Cutting a seven-site cluster with 13 bonds into fragments: lower bounds in the Hubbard model

The seven sites have one orbital each, and the 13 bonds are 1–2–…–7, 1–7, 2–5, 3–5, 3–6, 3–7, 4–7 and 5–7. The Hamiltonian is H = −t Σ hᵢⱼ + U Σ nᵢ↑nᵢ↓, where hᵢⱼ = Σσ (c†ᵢσ cⱼσ + h.c.) hops along a bond. Here t = −1 and U = 8, so energies are in units of |t|.

We bound E₀, the lowest energy of this finite lattice model with six electrons, using interacting pieces of at most six sites.

Bounds are rounded outwards (lower ones down, upper ones up), unless marked “about”. Gaps and percentages come from the printed numbers.

From above, the best determinant found, with Sᶻ = 2, gives −4.368 and a Lanczos vector of spin 1 over 1225 determinants gives E₀ ≤ −4.829, with a hopping energy of −6.05. For a lower bound, put xᵢ = nᵢ − 1 and qᵢ = xᵢ²/2. Since Σxᵢ = −1, the on-site terms equal 8Σqᵢ − 4, and any multiple μ(Σxᵢ + 1) can be subtracted. If H is cut into pieces, E₀ is at least the sum of their lowest eigenvalues, each taken over all electron numbers N and spins S (Anderson's bound).

Start with the triangles and squares. Each term is shared equally among those of the 10 pieces that contain it. Here μ = −3, which leaves a constant of −1. Like pieces share a row.

piece | how many | N, S | energy ≥
(1/2)(h₁₂ + h₁₇ + h₂₃) + (1/4)h₃₇ + 4q₁ + (8/3)q₂ + (8/7)(q₃ + q₇) + (3/2)x₁ + x₂ + (3/7)(x₃ + x₇) | 2 | 3, 1/2 | −0.990
(1/2)(h₂₃ + h₂₅) + (1/4)h₃₅ + (8/3)q₂ + (8/7)(q₃ + q₅) + x₂ + (3/7)(x₃ + x₅) | 7 | 3, 1/2 | −0.666
(1/4)(h₃₅ + h₃₇ + h₅₇) + (8/7)(q₃ + q₅ + q₇) + (3/7)(x₃ + x₅ + x₇) | 1 | 2, 1 | −0.358

So E₀ ≥ −1 − 2×0.990 − 7×0.666 − 0.358 = −8.000. The pieces' ground states disagree: ⟨h₃₅⟩ is −0.67 in {3, 5, 7} but 0.05 in {3, 5, 6} (the symmetry-averaged trial state has −0.36), and ⟨q₃⟩ is 0.073 in {2, 3, 5} but 0.176 in {1, 2, 3, 7} (the trial state has 0.108). Moving a little of a term to the piece where it contributes the higher energy raises the sum.

The next table tunes the shares, then adds a free-electron piece that spans the whole graph (its minimum is −Σ|one-electron levels|), and then lets overlapping pieces trade terms Sᵢ·Sⱼ, xᵢxⱼ and longer hops that cancel in the sum. Each entry has its own tuned μ. A piece that lies inside a larger one is dropped.

pieces | how many | sites in each | equal | tuned | free piece | trades | gap/hopping energy | seconds
bonds | 13 | 2 | −15.75 | −15.50 | −8.23 | −8.23 | 56% | 0.5
stars (a site and its neighbours) | 4 | 3–6 | −6.02 | −5.67 | −5.67 | −5.44 | 10% | 6.4
connected triples | 24 | 3 | −9.87 | −7.60 | −7.16 | −7.04 | 37% | 1.8
triangles and squares | 10 | 3–4 | −7.96 | −7.31 | −7.00 | −6.72 | 31% | 0.6
connected sets of four | 29 | 4 | −7.95 | −6.24 | −6.24 | −5.99 | 19% | 5.1
fused triangles and squares (joined in pairs where they share a bond) | 12 | 4–5 | −6.67 | −6.06 | −6.06 | −5.88 | 17% | 2.2

For the stars, the three steps remove 29%, 0% and 19% of the equal shares' gap. Without the free piece, the tuned bonds do worse than simply dropping U, which gives about −10.00.

Here is a whole certificate on the stars, with the shares from the column “tuned” rounded. Here μ = −2.05, which leaves a constant of −1.95. A piece's slack is its mean in the trial state less its bound.

piece | copies | N, S | energy ≥ | slack
0.15h₁₂ + 0.1(h₂₃ + h₂₅) + 0.45q₁ + 1.35q₂ + 0.3(q₃ + q₅) + 0.1(x₁ + x₃ + x₅) + 0.35x₂ | 1 | 4, 1 | −0.141 | 0.090
0.85(h₁₂ + h₁₇) + 7.2q₁ + 3q₂ + 2.25q₇ + 1.95x₁ + 0.9x₂ + 0.8x₇ | 1 | 3, 1/2 | −0.847 | 0.338
0.15(h₁₇ + h₃₇ + h₅₇) + 0.1(h₃₄ + h₃₆ + h₄₅ + h₅₆) + 0.25(h₄₇ + h₆₇) + 0.35q₁ + 0.45(q₃ + q₅) + 1.25(q₄ + q₆) + 1.75q₇ + 0.1(x₃ + x₅) + 0.3(x₄ + x₆) + 0.45x₇ | 1 | 6, 0 | −0.378 | 0.091
0.9(h₂₃ + h₂₅ + h₃₄ + h₃₆ + h₄₅ + h₅₆) + h₃₅ + 0.85(h₃₇ + h₅₇) + 0.75(h₄₇ + h₆₇) + 3.65q₂ + 7.25(q₃ + q₅) + 6.75(q₄ + q₆) + 4q₇ + 0.8(x₂ + x₇) + 1.85(x₃ + x₅) + 1.75(x₄ + x₆) | 1 | 5, 1/2 | −2.390 | 0.358

So E₀ ≥ −1.95 − 0.141 − 0.847 − 0.378 − 2.390 = −5.706. The slacks add up to 0.877, which is this certificate's gap, and 41% of that lies in the piece on {2, 3, 4, 5, 6, 7}. The best entry in the table of all the cuts gives −5.44 ≤ E₀ ≤ −4.829.